The first electron miniband of a CdZnSe/ZnSe superlattice with seven layers in 13.8 nm

At zero in-plane momentum, an electron's envelope u(z) has H = −(d/dz) p (d/dz) + V, with p = (38.1/m) meV nm² for a relative mass m. These model layers repeat without end:

layer | material | d (nm) | V (meV) | m
1 | ZnSe | 0.8 | 250 | 0.16
2 | Cd0.3Zn0.7Se | 3 | 0 | 0.14
3 | ZnSe | 1 | 250 | 0.16
4 | Cd0.3Zn0.7Se | 3.5 | 0 | 0.14
5 | ZnSe | 1.5 | 250 | 0.16
6 | Cd0.3Zn0.7Se | 2.5 | 0 | 0.14
7 | Cd0.15Zn0.85Se | 1.5 | 120 | 0.15

Enclose miniband 1 for all Bloch vectors, in meV.

All bounds are rounded outwards (lower ones down, upper ones up). Widths, gaps and percentages come from the printed bounds.

A free (Neumann) cut lets u jump, so it can only lower the levels. A hard (Dirichlet) one forces u = 0, and can only raise them. Neither leaves any dependence on the Bloch vector. Cutting all seven interfaces leaves boxes with levels V + p(jπ/d)², from j = 0 if free and j = 1 if hard. Here p ≈ 238.13, 272.143, 238.13, 272.143, 238.13, 272.143, 254.0 and pπ²/d² ≈ 3672, 298.4, 2350, 219.3, 1045, 429.8, 1114. Rounded outwards, the free levels start 0, 0 and the hard ones 220, 299.

Cutting through the middles of layers 1, 3 and 5 leaves three wells.

between layers | lowest free levels ≥ | lowest hard levels ≤
1 and 3 | 48.9, 279.9 | 171.7
3 and 5 | 50.5 | 119.4, 479.0
5 and 1 | 72.8 | 125.1

Sorted, these put miniband 1 in [48.9, 119.4] and miniband 2 above 50.5, which doesn't separate them.

Each level is certified by a count. A layer's solution with end values u and w gives ⟨H − E⟩ = a(u² + w²) − 2buw, where q = √(|E − V|/p), a = pq cot qd and b = pq/sin qd (hyperbolic if E < V). Adding these forms gives an exact Schur complement, a cyclic matrix in which neighbouring interfaces couple by −b (the last by +b if u is antiperiodic). So the levels below E number Σ ⌊qd/π⌋, over layers with E > V, plus that matrix's negative pivots (Wittrick–Williams).

By Floquet theory the bottom of miniband 1 is the first periodic level. At E = 56.9, with p and q unrounded in the later columns:

layer | E − V | q | qd | a | b
1 | −193.1 | 0.9005 | 0.720 | 347.45 | 273.39
2 | 56.9 | 0.4573 | 1.372 | 25.10 | 126.94
3 | −193.1 | 0.9005 | 0.901 | 299.26 | 208.75
4 | 56.9 | 0.4573 | 1.600 | −3.68 | 124.49
5 | −193.1 | 0.9005 | 1.351 | 245.28 | 119.09
6 | 56.9 | 0.4573 | 1.143 | 56.72 | 136.75
7 | −63.1 | 0.4984 | 0.748 | 199.77 | 154.53

From the interface before layer 1, the diagonal is 547.22, 372.55, 324.36, 295.58, 241.60, 302.00, 256.49 and the corner entry −154.53. These rounded entries have pivots 547, 236, 256, 125, 118, 182, 2.0, of the same signs as the exact ones, so the count is 0 + 0 = 0 and the bottom is above 56.9.

The top of miniband 1 is the first antiperiodic level. At E = 63:

layer | E − V | q | qd | a | b
1 | −187 | 0.8862 | 0.709 | 345.93 | 274.11
2 | 63 | 0.4811 | 1.443 | 16.77 | 132.01
3 | −187 | 0.8862 | 0.886 | 297.42 | 209.59
4 | 63 | 0.4811 | 1.684 | −14.89 | 131.78
5 | −187 | 0.8862 | 1.329 | 242.81 | 120.12
6 | 63 | 0.4811 | 1.203 | 50.48 | 140.33
7 | −57 | 0.4737 | 0.711 | 196.92 | 155.88

From the interface before layer 1, the diagonal is 542.85, 362.70, 314.19, 282.53, 227.92, 293.29, 247.40 and the corner entry 155.88. These rounded entries have pivots 543, 224, 236, 96.8, 48.5, −4.3, 84.9, of the same signs as the exact ones, so the count is 0 + 1 = 1 and the top is below 63.

Bisecting on the same count gives the levels for each choice of cut:

cut at | bottom ≥ | top ≤ | excess over the last row's width | time
every interface | 0 | 220 | 3573% | –
every barrier | 48.9 | 119.4 | 1077% | 0.3 s
middle of layer 1 only | 52.2 | 65.2 | 117% | 0.1 s on average
middle of layer 2 only | 54.7 | 70.1 | 157% | –
middle of layer 3 only | 55.6 | 77.4 | 264% | –
middle of layer 4 only | 54.9 | 76.5 | 261% | –
middle of layer 5 only | 55.3 | 66.9 | 94% | –
middle of layer 6 only | 56.89 | 63.25 | 6.2% | –
middle of layer 7 only | 55.84 | 63.13 | 22% | –
no cut | 56.97 | 62.96 | – | 84 ms

The free cut in layer 1 loses about 4.8 at the bottom. Adding γu² just after it and subtracting γu² just before it changes nothing in the uncut crystal, but makes the bound 55.72 at γ = 42, 56.97 at γ = 84 and 31.20 at γ = 170 meV nm. These γ are chosen from the uncut crystal's edge state, as about half, once and twice its p(du/dz)/u ≈ 84.2 there.

With no cut, the bottom is also at most 56.98 and the top at least 62.95, so the width lies in [5.97, 5.99]. Miniband 2 starts in [78.49, 78.50], so the gap above lies in [15.53, 15.55].